Which orbitals give the best lower bound from a few operators: one C–C σ bond and one unpaired electron of H₃C···CH₃···C≡CH with C1 2.72 Å from C5 and 1.62 Å from C9

The reacting complex H₃C···CH₃···C≡CH, with C1 2.72 Å from C5 and 1.62 Å from C9, in a straight line. We keep 3 electrons in 3 atom-centred combinations of ROHF/6-31G orbitals of the doublet, and freeze the other 28. They are 1 = sp(C1→C9), 2 = sp(C5), 3 = sp(C9→C1).

Let a_p and b_p remove an up and a down electron from orbital p, and E_pq = a_p†a_q + b_p†b_q. Then H = Σ h_pq E_pq + ½ Σ (pq|rs) (E_pq E_rs − δ_qr E_ps) is defined by these rounded integrals, with h_pq = h_qp and (pq|rs) = (qp|rs) = (rs|pq). Any others are set to zero. That can drop small repulsion integrals. With that and the rounding, this H is only a model of the active space. Energies are in millihartree.
h11 = −1067, h22 = −763, h33 = −1166, h12 = 54, h13 = −380, h23 = −15
(11|11) = 759, (11|22) = 211, (11|33) = 466, (22|22) = 599, (22|33) = 146, (33|33) = 806
(12|12) = 2, (13|13) = 12
(11|12) = 16, (11|13) = −5, (22|13) = −8, (22|23) = −4, (33|12) = 8, (33|13) = 10, (33|23) = −2

E₀ is the lowest energy of this finite-basis H for 3 electrons with total spin 1/2. ⟨H⟩ is linear in the moments γ_pq = ⟨E_pq⟩ and Γ(pq|rs) = ⟨E_pq E_rs⟩ − δ_qr γ_ps, the spin-free one- and two-electron reduced density matrices (RDMs). As H is real, we can take the state to be real, with γ_pq = γ_qp and Γ(pq|rs) = Γ(rs|pq) = Γ(qp|sr). Minimizing ⟨H⟩ over all values of the moments that meet a chosen set of necessary conditions is a semidefinite program, and gives a lower bound (the variational 2-RDM method, or bootstrap).

Our operators are the excitations E_pq, the triplet excitations M_pq = √6 b_p†a_q, the singlet pairs S_pq = b_q a_p + b_p a_q, the triplet pairs T_pq = √6 a_q a_p, the hole pairs S† and T†, and c_p = √2 a_p and c†. The square roots only clear fractions. Averaging a state over all directions of its spin leaves γ and Γ unchanged, so we always do so, for trial states too. Then γ and Γ determine the averages of our operators' products. Normal ordering gives
⟨E_pq†E_rs⟩ = δ_pr γ_qs + Γ(qp|rs)
⟨M_pq†M_rs⟩ = 3δ_pr γ_qs − Γ(qp|rs) − 2Γ(qs|rp)
⟨S_pq†S_rs⟩ = Γ(pr|qs) + Γ(ps|qr)
⟨T_pq†T_rs⟩ = Γ(pr|qs) − Γ(ps|qr)
⟨c_p†c_q⟩ = γ_pq
For holes, add 2δ_pq w_rs + 2δ_rs w_pq − δ_ps w_rq − δ_rq w_ps to each Γ(pq|rs), where w = δ − γ.

The N-representability conditions that we impose are:
- Sum rules, two for the number of electrons and one for the total spin: R = Σ γ_pp − 3, R_pq = Σ_r Γ(pq|rr) − 2γ_pq and V = Σ Γ(pq|qp) are zero.
- Box bounds: 0 ≤ γ_pp ≤ 2, 0 ≤ Γ(pp|qq) ≤ 4, and any other γ is within ±1 and Γ within ±2.
- ⟨A†A⟩ ≥ 0 for each single operator A above.
- The square O†O has ⟨O†O⟩ ≥ 0 for every real combination O of the operators in a chosen basis, so that their moment matrix ⟨A†B⟩ is positive semidefinite. It has a block for each type of operator, and the constant 1 counts as type E. Complete blocks give the P (S, T), Q (S†, T†) and G (E, M) conditions.

This H is small enough to diagonalize, so we do that first. To make a trial state, we take the main kets of the exact lowest state, and optimize and round their amplitudes. This trial state, which we don't normalize, gives an upper bound. In its kets, pq creates the singlet pair a_p†b_q† + a_q†b_p†, pp creates a_p†b_p†, and a lone p creates a_p†.
ψ = 100|13 2⟩ + 93|33 2⟩ + 72|11 2⟩ + 11|11 3⟩ − 11|33 1⟩ + 6|22 3⟩ + 4|22 1⟩
Its energy is U ≈ −2803.868, and its correlation energy, counted from the determinant of its most occupied natural orbitals, is 15.1. The orbitals hold 0.90, 0.99 and 1.10 electrons, each rounded separately. By the gap we mean U minus the lower bound, and by a gain or loss a rise or fall of the lower bound. We also solve with complete blocks beforehand, and use that bound and E₀ to judge our progress and decide when to stop.

We start with an empty basis. The bound is then −3323.

A complete block is the same condition in any orbitals, but a few operators are not, and nor are the box bounds. We add up to 13 operators in these orbitals, and then start again in localized orbitals that span the same space. To set that budget, we made a first run in each set of orbitals, not shown here. Each could go past 8 operators while its gap was still large, but had to stop once it had 20 or more. They added 19 and 13 respectively. We took the smallest number, but at least 8. At each step we look for single operators or small groups that would rule out the current minimizer, and shortlist them, mainly by cheap estimates that use ψ. We try each candidate by solving again, and keep the one that raises the bound most per operator. Those that we show or work through are picked afterwards: the winner, and a sample that favours large gains and violations. Choices are made before rounding, and ties or very near ties are broken arbitrarily. Gains, losses and computed bounds follow from the rounded gaps, so a very small gain or loss shows as zero. Moments, matrix entries, weights and other diagnostics are each rounded from unrounded values, so they can disagree in the last digits, or show as zero when small. Numbers are computed in floating point unless they are called proved. Proved bounds are rounded outwards, and the windows between them come from the printed numbers, as do percentages. By the minimizer we mean the optimal moments, taken near their analytic centre if they aren't unique.

The dual solution is a certificate: it writes ⟨H⟩ as the bound plus nonnegative terms, such as weighted squares. A term's slack is its value in ψ, so the slacks add up to the gap and show where the bound, or ψ, falls short. In a tight certificate, an operator's square can therefore have a large weight only if the operator nearly annihilates ψ. A certificate's split into squares isn't unique, so squares that we quote in different places can come from different splits.

Step 1. The gap is 519. We try 22 candidates, and show 11.
(a) The minimizer has Γ(12|22) = 2 (−0.03 in ψ; coefficient 0 in ⟨H⟩), γ12 = −1 (−0.09 in ψ; coefficient 108 in ⟨H⟩, counting every term with this moment), γ11 = 1, γ22 = 1, Γ(11|22) = 1, Γ(12|21) = 0 and Γ(22|22) = 0. For O = M21 + 0.9 M22,
⟨O†O⟩ = [3γ11 − 2Γ(11|22) − Γ(12|21)] + 0.81[3γ22 − 3Γ(22|22)] + 1.8[3γ12 − 3Γ(12|22)] = 1.00 + 2.43 − 16.20 = −12.77, against 3.4 in ψ.
Adding M21 and M22 would constrain γ12 and Γ(12|22), whose box-bound terms have slack 112 + 15 = 127. They gain 39.
(b) The minimizer has Γ(13|33) = −2 (0.55 in ψ; coefficient 20 in ⟨H⟩), γ13 = 1, γ33 = 1, Γ(11|33) = 1, Γ(13|31) = −1 and Γ(33|33) = 0. For O = S13† + S33†,
⟨O†O⟩ = [2 − γ11 − γ33 + Γ(11|33) + Γ(13|31)] + [4 − 4γ33 + 2Γ(33|33)] + 2[2Γ(13|33) − 2γ13] = 0.00 + 0.00 − 12.00 = −12.00, against 0.1 in ψ.
Adding S13† and S33† would constrain Γ(13|33) and γ13, whose box-bound terms have slack 28 + 21 = 49. They gain 90.
(c) For O = M31 − 0.9 M33,
⟨O†O⟩ = [3γ11 − 2Γ(11|33) − Γ(13|31)] + 0.81[3γ33 − 3Γ(33|33)] − 1.8[3γ13 − 3Γ(13|33)] = 2.00 + 2.43 − 16.20 = −11.77, against 0.1 in ψ.
Adding M31 and M33 would constrain Γ(13|33) and γ13, whose box-bound terms have slack 28 + 21 = 49. They gain 65.
Gains from other candidates: E11 and E12 → 53; E11 and E13 → 69; M11 and M21 → 45; M11 and M31 → 35; M12 and M13 → 7; S11 and S12 → 63; S12† and S22† → 48; c1, c2 and c3 → 76.
We keep S13† and S33†. The operator S13† + 1.1 S33† puts an electron into the bonding combination of sp(C1→C9) and sp(C9→C1), φ1 + 1.1φ3 (where φ_p is orbital p), which already holds 1.98 electrons. So its square averages to only 0.051 in ψ, against 1.2 for S13† alone. The new certificate has S13† in the square of S33† + 0.41 S13†, with weight 18.

Step 2. The gap is 429. We try 22 candidates, and show 12.
(a) The minimizer has Γ(11|13) = −1 (0.43 in ψ; coefficient −10 in ⟨H⟩), γ11 = 1, γ13 = 1, γ33 = 1, Γ(11|11) = 0, Γ(11|33) = 1 and Γ(13|31) = −1. For O = S11† + S13†,
⟨O†O⟩ = [4 − 4γ11 + 2Γ(11|11)] + [2 − γ11 − γ33 + Γ(11|33) + Γ(13|31)] + 2[2Γ(11|13) − 2γ13] = 0.00 + 0.00 − 8.00 = −8.00, against 0.01 in ψ.
Adding S11† would constrain Γ(13|13) and γ13, whose box-bound terms have slack 29 + 22 = 51. It gains 36.
(b) The minimizer has Γ(13|33) = 1 (0.55 in ψ; coefficient 20 in ⟨H⟩) and Γ(33|33) = 0 (0.51 in ψ). For O = S13 − S33,
⟨O†O⟩ = [Γ(11|33) + Γ(13|31)] + 2Γ(33|33) − 4Γ(13|33) = 0.00 + 0.00 − 4.00 = −4.00, against 0.01 in ψ.
Adding S13 and S33 gains 64.
(c) The minimizer has Γ(13|13) = −2 (0.39 in ψ; coefficient 12 in ⟨H⟩). For O = E13 + E31,
⟨O†O⟩ = [γ33 + Γ(13|31)] + [γ11 + Γ(13|31)] + 2Γ(13|13) = 0.00 + 0.00 − 4.00 = −4.00, against 3.9 in ψ.
Adding E13 and E31 would constrain Γ(13|13), whose box-bound term has slack 29. They gain 21.
Gains from other candidates: E11 and E12 → 53; E11 and E21 → 21; M12 and M21 → 3; M12 and M22 → 23; M13 and M31 → 16; M21 and M22 → 39; S11 and S12 → 63; S11 and S33 → 24; S23† → 4.
We keep S11†, which puts a singlet pair into sp(C1→C9). The new certificate has S11† in the square of S11† + 0.3 S33† + 0.15 S13†, with weight 10, and its cross terms with S11† supply all of the coefficient 12 of Γ(13|13) in ⟨H⟩.

Step 3. The gap is 393. We try 22 candidates, and show 11.
(a) The minimizer has Γ(12|22) = 2 (−0.03 in ψ; coefficient 0 in ⟨H⟩), γ12 = −1 (−0.09 in ψ; coefficient 108 in ⟨H⟩), γ11 = 1, γ22 = 1, Γ(11|22) = 1, Γ(12|21) = 0 and Γ(22|22) = 0. For O = S22† − 0.9 S12†,
⟨O†O⟩ = [4 − 4γ22 + 2Γ(22|22)] + 0.81[2 − γ11 − γ22 + Γ(11|22) + Γ(12|21)] − 1.8[2Γ(12|22) − 2γ12] = 0.00 + 0.81 − 10.80 = −9.99, against 0.2 in ψ.
Adding S12† and S22† would constrain γ12, Γ(11|12), γ23, Γ(12|22) and 2 more, whose box-bound terms have slack 112 + 49 + 33 + 15 + 8 = 217. They gain 71, and separately they gain 34 and 4.
(b) The minimizer has Γ(12|12) = −2 (0.00 in ψ; coefficient 2 in ⟨H⟩) and Γ(11|11) = 0. For O = S11† + S22†,
⟨O†O⟩ = [4 − 4γ11 + 2Γ(11|11)] + [4 − 4γ22 + 2Γ(22|22)] + 4Γ(12|12) = 0.00 + 0.00 − 8.00 = −8.00, against 1.1 in ψ.
Adding S22† would constrain Γ(12|12), whose box-bound term has slack 4. It gains 4. The new minimizer satisfies this square mainly by moving Γ(12|12) from −2 to 0.
(c) For O = M21 + 0.9 M22,
⟨O†O⟩ = [3γ11 − 2Γ(11|22) − Γ(12|21)] + 0.81[3γ22 − 3Γ(22|22)] + 1.8[3γ12 − 3Γ(12|22)] = 1.00 + 2.43 − 16.20 = −12.77, against 3.4 in ψ.
Adding M21 and M22 would constrain γ12 and Γ(12|22), whose box-bound terms have slack 112 + 15 = 127. They gain 39.
Gains from other candidates: E11 and E12 → 53; M12 and M13 → 7; M21, M22 and M32 → 54; S11 and S12 → 63; S12† → 34; S12†, S22† and S23† → 79; S23† → 4; c1, c2 and c3 → 76.
We keep S12† and S22†. To see why S22† and S12† go together, note that S22†|11 3⟩ = 2 S12†|13 2⟩. These kets have amplitudes 11 and 100 in ψ, so they cancel in S22† − 0.22 S12†. Its square averages to 0.00024 in ψ, against 0.028 for S22† alone. The new certificate has S12† in the square of S11† − S22† + 0.5 S13† + 0.21 S12†, with weight 19, and its cross terms with S12† supply 16 of the coefficient 32 of Γ(11|12) in ⟨H⟩.

Step 4. The gap is 322. We try 22 candidates, and show 13.
Terms with most slack, taking at most one from each block: 140(1 + γ12) has 128; the square of S33† + 0.65 S11† − 0.04 S13† + 0.03 S12† + … with weight 50 has 110.
(a) The minimizer has Γ(12|22) = −0.98 (−0.03 in ψ; coefficient 0 in ⟨H⟩), Γ(11|22) = 1.00, Γ(12|21) = −0.03 and Γ(22|22) = 0. For O = S22 + 0.8 S12,
⟨O†O⟩ = 2Γ(22|22) + 0.64[Γ(11|22) + Γ(12|21)] + 3.2Γ(12|22) = 0.00 + 0.62 − 3.14 = −2.52, against 0.21 in ψ.
Adding S12 and S22 gains 83.
(b) The minimizer has Γ(13|31) = −0.96 (0.58 in ψ; coefficient 12 in ⟨H⟩), Γ(13|33) = 1.00 (0.55 in ψ; coefficient 20 in ⟨H⟩), γ11 = 1.00, γ13 = 1, γ33 = 1.00 and Γ(33|33) = 0.00. For O = E31 − 0.8 E33,
⟨O†O⟩ = [γ11 + Γ(13|31)] + 0.64[γ33 + Γ(33|33)] − 1.6[γ13 + Γ(13|33)] = 0.04 + 0.64 − 3.20 = −2.52, against 0.08 in ψ.
Adding E31 and E33 would constrain γ13, whose box-bound term has slack 22. They gain 52.
Gains from other candidates: E11 and E12 → 34; E11, E12 and E13 → 110; E22 and E23 → 9; M22, M31 and M32 → 9; M22 and M32 → 9; S11 and S12 → 44; S13 and S33 → 58; S23† → 8; T12† and T13† → 9; T12†, T13† and T23† → 23; c1, c2 and c3 → 72.
We keep S12 and S22. The new certificate has S12 in the square of S22 + 0.41 S12, with weight 85.

Step 5. The gap is 239.4. We try 22 candidates, and show 11.
Slack in each block or other part of the certificate, leaving out any that rounds to zero: box bounds 94, single operators 72, S 3, S† 70.
Terms with most slack: the square of S33† + 0.47 S11† + 0.06 S12† − 0.04 S22† + … with weight 40 has 68; the square of T12† with weight 28 has 46; 34(1 − γ23) has 33.
(a) The minimizer has Γ(13|33) = 0.99 (0.55 in ψ; coefficient 20 in ⟨H⟩), Γ(11|33) = 1.05 (0.60 in ψ), γ33 = 1.00, Γ(13|31) = −0.99 and Γ(33|33) = 0. For O = M13 + 0.8 M33,
⟨O†O⟩ = [3γ33 − 2Γ(11|33) − Γ(13|31)] + 0.64[3γ33 − 3Γ(33|33)] − 4.8Γ(13|33) = 1.89 + 1.92 − 4.75 = −0.94, against 0.04 in ψ.
Adding M13 and M33 gains 97.8.
(b) The minimizer has Γ(22|23) = 2 (−0.03 in ψ; coefficient −8 in ⟨H⟩), Γ(22|22) = 0.16, Γ(22|33) = 0.95 and Γ(23|32) = −0.01. For O = S22 − 0.9 S23,
⟨O†O⟩ = 2Γ(22|22) + 0.81[Γ(22|33) + Γ(23|32)] − 3.6Γ(22|23) = 0.32 + 0.76 − 7.20 = −6.12, against 0.55 in ψ.
Adding S23 gains 11.0.
(c) The minimizer has γ23 = 1 (0.03 in ψ; coefficient −30 in ⟨H⟩), γ12 = −0.73 (−0.09 in ψ; coefficient 108 in ⟨H⟩), γ11 = 0.99, γ13 = 1 and γ22 = 1.01. For O = c3 − 0.9 c1 − 0.9 c2,
⟨O†O⟩ = γ33 + 0.81γ11 + 0.81γ22 − 1.8γ13 − 1.8γ23 + 1.62γ12 = 1.00 + 0.80 + 0.82 − 1.80 − 1.80 − 1.18 = −2.16, against 0.70 in ψ.
Adding c1, c2 and c3 gains 59.2.
Gains from other candidates: the constant and E31 → 10.5; E11 and E13 → 78.8; E11, E22 and E23 → 15.1; E22 and E23 → 12.6; E31 and E33 → 80.0; S11 → 20.4; S13 → 0.2; T12† and T13† → 12.6.
We keep M13 and M33. The operator M33 + 0.9 M13 puts an electron into the bonding combination of sp(C9→C1) and sp(C1→C9), φ3 + 0.9φ1, which already holds 1.98 electrons. So its square averages to only 0.053 in ψ, against 1.8 for M33 alone. The new certificate has M33 in the square of M13 + 0.87 M33, with weight 143.

In tables, O combines the new operators, and perhaps some already in the basis, so that its square has a negative average at the minimizer.

Step 6. The gap is 141.6. We try 22 candidates, and show 8.
Terms with most slack: the square of M21 with weight 39 has 53; 34(1 − γ23) has 33; the square of S33† + 0.9 S13† − 0.36 S11† − 0.27 S12† + … with weight 33 has 13.
The off-diagonal moments that lower the minimizer's energy most, relative to ψ, are γ12 = −0.80 (−0.09 in ψ; coefficient 108 in ⟨H⟩), Γ(11|12) = −1.38 (−0.04 in ψ; coefficient 32 in ⟨H⟩) and γ23 = 1 (0.03 in ψ; coefficient −30 in ⟨H⟩).
add | O | ⟨O†O⟩ | in ψ | gain
E11, E12 | E11 + 0.8 E12 | −1.6 | 1.4 | 15.9
E11, E13 | E11 − E13 | −3.3 | 0.10 | 59.9
M12 | M12 − M13 | −6.8 | 3.1 | 9.4
M23 | M23 + 0.9 M33 | −7.4 | 3.0 | 6.2
S11 | S11 + 0.8 S12 | −3.5 | 0.78 | 24.3
S23† | S22† − S23† | −3.9 | 0.70 | 11.7
T12†, T13† | T12† + 0.9 T13† | −11 | 1.8 | 12.6
c1, c2, c3 | c1 − c3 + 0.8 c2 | −2.3 | 0.51 | 65.5
We keep E11 and E13. The operator E13 − 1.1 E11 takes an electron from the antibonding combination of sp(C9→C1) and sp(C1→C9), φ3 − 1.1φ1, which holds only 0.03 electrons. So its square averages to only 0.077 in ψ, against 1.7 for E13 alone. The new certificate has E13 in the square of E11 − 0.86 E13, with weight 46.

Steps 7 and 8, showing only what we keep:
step | gap | add | O | ⟨O†O⟩ | in ψ | gain
7 | 81.7 | E12 | E12 − 0.9 E13 | −3.0 | 2.0 | 20.7
8 | 61.0 | S23† | S23† + S33† | −11 | 1.0 | 20.7

With 13 operators added, the bound is −2844.2 and the gap is 40.3.

For a proof in whole numbers, we take the conditions that we chose, and leave out operators or split blocks wherever that loses little. We then search for whole numbers near their sum-of-squares certificate for 2⟨H⟩, by lattice reduction and simulated annealing. Each Gram matrix Z below is given by its lower triangle. It is positive semidefinite, since in Gaussian elimination no pivot is negative, and a zero pivot has only zeros beside it, and so Σ Z_AB ⟨A†B⟩ ≥ 0.

E11: 100
E13: −84 71
E12: 24 −20 6
Pivots: 100, 0.44, 0.18

M13: 221
M33: 194 171
Pivots: 221, 0.70

S22: 92
S12: 46 23
Pivots: 92, 0

S33†: 443
S22†: 0 338
S13†: 309 0 274
S23†: 8 6 0 60
S11†: 6 1 45 0 47
S12†: 0 −54 20 0 −4 35
Pivots: 443, 338, 58, 59, 18, 1.6

Single squares, with |O|² = O†O: 40|T13|²
Sum rules: −547 R + 595 R11 + 32 R12 − 32 R13 − 231 R22 − 40 R23 + 463 R33 − 30 V
Subtract the averages of all these from 2⟨H⟩. For example, these coefficients of 2⟨H⟩ split as follows:
γ12: 216 = 48 (E) + 232 (S†) − 64 (sum rules)
γ13: −1520 = −168 (E) − 1416 (S†) + 64 (sum rules)
Γ(11|13): −20 = −168 (E) + 180 (S†) − 32 (sum rules)
Γ(12|33): 32 = 32 (sum rules)
Γ(13|13): 24 = 24 (S†)
Γ(13|22): −32 = −32 (sum rules)
Γ(13|31): 24 = 71 (E) − 221 (M) + 274 (S†) − 40 (single squares) − 60 (sum rules)
Γ(13|33): 40 = −1164 (M) + 1236 (S†) − 32 (sum rules)
The remainder is −5691 − 4γ23 + 2Γ(11|33), which by the box bounds is at least −5695.
So E₀ ≥ −5695/2. The computed bound was −2844.2, so this shorter proof gives up 3.3.

With the trial state, we have proved −2847.5 ≤ E₀ ≤ −2803.8, a window of 43.7, or 2.9 times ψ's correlation energy. Our earlier diagonalization gave E₀ ≈ −2803.9, so the lower bound is off by 43.6 and the upper by 0.1.

Now take localized orbitals. In terms of the first set of orbitals χ, they are:
1 = σ(C1–C9) ≈ 0.67χ1 + 0.75χ3
2 = sp(C5) ≈ χ2 + 0.09χ3
3 = σ*(C1–C9) ≈ 0.75χ1 + 0.08χ2 − 0.66χ3
The integrals are rounded afresh, so E₀ may change a little:
h11 = −1501, h22 = −770, h33 = −725, h12 = −7, h13 = 3, h23 = 47
(11|11) = 644, (11|22) = 171, (11|33) = 606, (22|22) = 590, (22|33) = 196, (33|33) = 630
(12|12) = 4, (13|13) = 153, (23|23) = 7
(11|12) = 30, (11|13) = −33, (11|23) = −30, (22|12) = −23, (22|13) = 28, (22|23) = 38, (33|12) = 23, (33|13) = 16, (33|23) = −26
(12|13) = −13, (12|23) = −4, (13|23) = 10

As before, we first diagonalize H, solve with complete blocks, and make a trial state:
ψ = 500|11 2⟩ − 48|33 2⟩ − 6|22 3⟩ − 4|23 1⟩ + 4|33 1⟩
Its energy is U ≈ −2805.050, and its correlation energy, counted from its first ket, is 15.0. The orbitals hold 1.98, 1.00 and 0.02 electrons.

With the same starting basis, the bound is −4220.

Steps 1 to 7, showing only what we keep:
step | gap | add | O | ⟨O†O⟩ | in ψ | gain
1 | 1415 | M13, M31 | M13 − 0.6 M31 | −5.0 | 1.5 | 291
2 | 1124 | M11 | M11 + M13 | −18 | 0.1 | 264
3 | 860 | M12 | M12 + 0.6 M31 | −5.1 | 2.1 | 228
4 | 632 | M23 | M12 + M23 | −12 | 0.1 | 221
5 | 411 | M33 | M23 + M33 | −12 | <0.1 | 354
6 | 57.2 | M32 | M23 − 0.8 M32 | −7.7 | 1.9 | 25.6
7 | 31.6 | M21 | M12 − 0.8 M21 | −7.6 | 1.9 | 24.3

If a square averages to −v at the minimizer, forcing it up to zero should raise the bound by about kv²/2, where k is its stiffness. A new operator often gains more than that, since it allows other squares too. One extra solve gives the stiffness of every square: 1/k = gᵀ(∇²Φ)⁻¹g, where g is the gradient of that average with respect to the independent moments, and Φ = −μ Σ log det is the interior-point solver's barrier, summed over the blocks and scalar inequalities, at the central path's point with μ = gap/200. These estimates can be a poor guide, so we leave them out at steps where box bounds account for much of the gap.

Step 8. The gap is 7.29. We try 22 candidates, and show 10.
Terms with most slack: the square of M13 + 0.52 M33 − 0.5 M12 + 0.43 M23 + … with weight 35 has 4.1.
(a) The minimizer has Γ(12|32) = 0.018 (0.000 in ψ; coefficient −8 in ⟨H⟩), γ33 = 0.045 (0.019 in ψ), γ11 = 1.955, γ22 = 1, Γ(11|33) = 0.009, Γ(13|31) = −0.009 and Γ(22|22) = 0. For O = S13† − S22†,
⟨O†O⟩ = [2 − γ11 − γ33 + Γ(11|33) + Γ(13|31)] + [4 − 4γ22 + 2Γ(22|22)] − 4Γ(12|32) = 0.000 + 0.000 − 0.072 = −0.072, against 0.0001 in ψ.
Adding S13† and S22† would give the enlarged matrix the lowest eigenvalue −0.036, whose eigenvector's square has stiffness 3700, which suggests a gain of 2.4. They gain 1.28.
(b) The minimizer has Γ(12|23) = 0.25 (0.01 in ψ; coefficient −8 in ⟨H⟩). For A = M13, B = M22, C = M21 and D = M31,
⟨A†A⟩ = 3γ33 − 2Γ(11|33) − Γ(13|31) = 0.125
⟨A†B⟩ = −2Γ(12|23) − Γ(13|22) = −0.52, ⟨B†B⟩ = 3γ22 − 3Γ(22|22) = 3
⟨A†C⟩ = −3Γ(12|13) = −0.24, ⟨B†C⟩ = 3γ12 − 3Γ(12|22) = −0.13, ⟨C†C⟩ = 3γ11 − 2Γ(11|22) − Γ(12|21) = 2.94
⟨A†D⟩ = −3Γ(13|13) = 0.75, ⟨B†D⟩ = −2Γ(12|23) − Γ(13|22) = −0.52, ⟨C†D⟩ = −2Γ(11|23) − Γ(12|31) = 0.00, ⟨D†D⟩ = 3γ11 − 2Γ(11|33) − Γ(13|31) = 5.86
So O = A + 0.2B + 0.1C − 0.1D has ⟨O†O⟩ = −0.057, against 0.13 in ψ.
Adding M22 would give eigenvalue −0.077 and stiffness 280, so we expect 0.83. It gains 1.88.
Gains from other candidates: E12 and E21 → 0.10; E12, E21 and E32 → 0.71; E12 and E32 → 0.57; S13 and S22 → 1.28; S11† and S13† → 0.58; S11† and S22† → 1.23; S11†, S22† and S33† → 1.63; S12† and S23† → 0.42.
We keep M22, which flips the spin in sp(C5). The new certificate has M22 in the square of M13 − 0.23 M12 + 0.22 M11 + 0.04 M22 + …, with weight 85.

Step 9. The gap is 5.41. We try 22 candidates, and show 10.
Terms with most slack: the square of M13 − 0.31 M12 + 0.28 M11 + 0.21 M33 + … with weight 73 has 2.1.
(a) The minimizer has Γ(12|12) = −0.12 (0.00 in ψ; coefficient 4 in ⟨H⟩), γ11 = 1.96, γ22 = 1, Γ(11|11) = 1.94 and Γ(22|22) = 0. For O = S22† + 0.9 S11†,
⟨O†O⟩ = [4 − 4γ22 + 2Γ(22|22)] + 0.81[4 − 4γ11 + 2Γ(11|11)] + 3.6Γ(12|12) = 0.00 + 0.03 − 0.43 = −0.40, against 0.030 in ψ.
Adding S11† and S22† would give eigenvalue −0.22 and stiffness 140, so we expect 3.4. They gain 1.55.
(b) The minimizer has Γ(22|23) = −0.042 (0.00 in ψ; coefficient 76 in ⟨H⟩), Γ(22|22) = 0, Γ(22|33) = 0.03 and Γ(23|32) = 0.02. For O = S22 + 0.7 S23,
⟨O†O⟩ = 2Γ(22|22) + 0.49[Γ(22|33) + Γ(23|32)] + 2.8Γ(22|23) = 0.000 + 0.025 − 0.118 = −0.093, against 0.0020 in ψ.
Adding S22 and S23 would give eigenvalue −0.059 and stiffness 860, so we expect 1.5. They gain 2.35.
(c) The minimizer has γ33 = 0.04, Γ(13|13) = −0.24, Γ(23|23) = −0.09 and Γ(33|33) = 0.03. For O = S11† + S22† + 0.2 S33†,
⟨O†O⟩ = [4 − 4γ11 + 2Γ(11|11)] + [4 − 4γ22 + 2Γ(22|22)] + 0.04[4 − 4γ33 + 2Γ(33|33)] + 4Γ(12|12) + 0.8Γ(13|13) + 0.8Γ(23|23) = 0.04 + 0.00 + 0.16 − 0.48 − 0.19 − 0.07 = −0.54, against 0.044 in ψ.
Adding S11†, S22† and S33† would give eigenvalue −0.27 and stiffness 140, so we expect 5.1. They gain 2.62.
Gains from other candidates: E11, E12 and E22 → 0.57; S11, S22 and S33 → 1.83; S22, S23 and S33 → 2.92; S11† and S12† → 0.10; S11† and S13† → 0.83; S12† and S13† → 0.85; S13† and S22† → 0.14.
We keep S22 and S23. Since S23 takes an electron from the nearly empty σ*(C1–C9), it nearly annihilates ψ, and its square averages to only 0.010 there. The new certificate has S23 in the square of S22 + 0.21 S23, with weight 135.

Step 10. The gap is 3.06. We try 19 candidates, and show 8.
Slack by part: single operators 0.09, M 2.96, S 0.01.
add | lowest eigenvector of the enlarged matrix | eigenvalue −v | eigenvector's square in ψ | k | kv²/2 | gain
E13, E31 | E13 + 0.1 E31 | −0.0069 | 0.00074 | 25000 | 0.60 | 0.48
S13 | 0.7 S13 − 0.7 S22 + 0.04 S23 | −0.014 | 0.0002 | 5700 | 0.56 | 0.69
S33 | 0.8 S22 + 0.6 S33 + … | −0.13 | 0.015 | 79 | 0.67 | 0.57
S11†, S22† | 0.7 S22† + 0.7 S11† | −0.10 | 0.018 | 48 | 0.24 | 0.21
S12†, S22† | 0.8 S22† − 0.6 S12† | −0.049 | 0.0025 | 1100 | 1.3 | 1.67
S13†, S22† | 0.7 S22† − 0.7 S13† | −0.014 | <0.0001 | 6200 | 0.61 | 0.56
S22†, S33† | S22† + 0.04 S33† | −0.0061 | 0.0064 | 12000 | 0.22 | 0.30
T13, T23 | 0.9 T23 + 0.4 T13 | −0.0061 | 0.022 | 1800 | 0.03 | 0.03
We keep S12† and S22†. Since S12† puts an electron into the nearly full σ(C1–C9), it nearly annihilates ψ, and its square averages to only 0.0093 there. The new certificate has S12† in the square of S22† − 0.24 S12†, with weight 126.

With 13 operators added, the bound is −2806.443 and the gap is 1.393.

The sum-of-squares certificate for the conditions that we chose, rounded to rational numbers and verified in exact arithmetic, proves E₀ ≥ −2806.443. These are some of its main squares:
weight | operator | slack
252 | M13 − 0.1 M31 + 0.09 M11 + 0.05 M23 + … | 0.07
104 | S22 + 0.33 S23 | 0.01
22 | M33 − 0.57 M12 − 0.37 M11 − 0.06 M23 + … | 0.43
Note that M13|33 2⟩ = −M31|11 2⟩. These kets have amplitudes −48 and 500 in ψ, so they cancel in M13 − 0.096 M31. Its square averages to 0.00081 in ψ, against 0.056 for M13 alone.

With the trial state, we have proved −2806.443 ≤ E₀ ≤ −2805.049, a window of 1.394, or 9.3% of ψ's correlation energy. Our earlier diagonalization gave E₀ ≈ −2805.057, so the lower bound is off by 1.386 and the upper by 0.008.

Each set of orbitals has its own trial state, and complete blocks would leave them gaps of 0.086 and 0.017. So to compare them, we give how far each gap is above that:
operators added, at most | atom-centred orbitals | localized orbitals
0 | 519 | 1415
3 | 393 | 860
5 | 322 | 411
8 | 239.3 | 7.27
10 | 141.5 | 5.39
13 | 40.2 | 1.376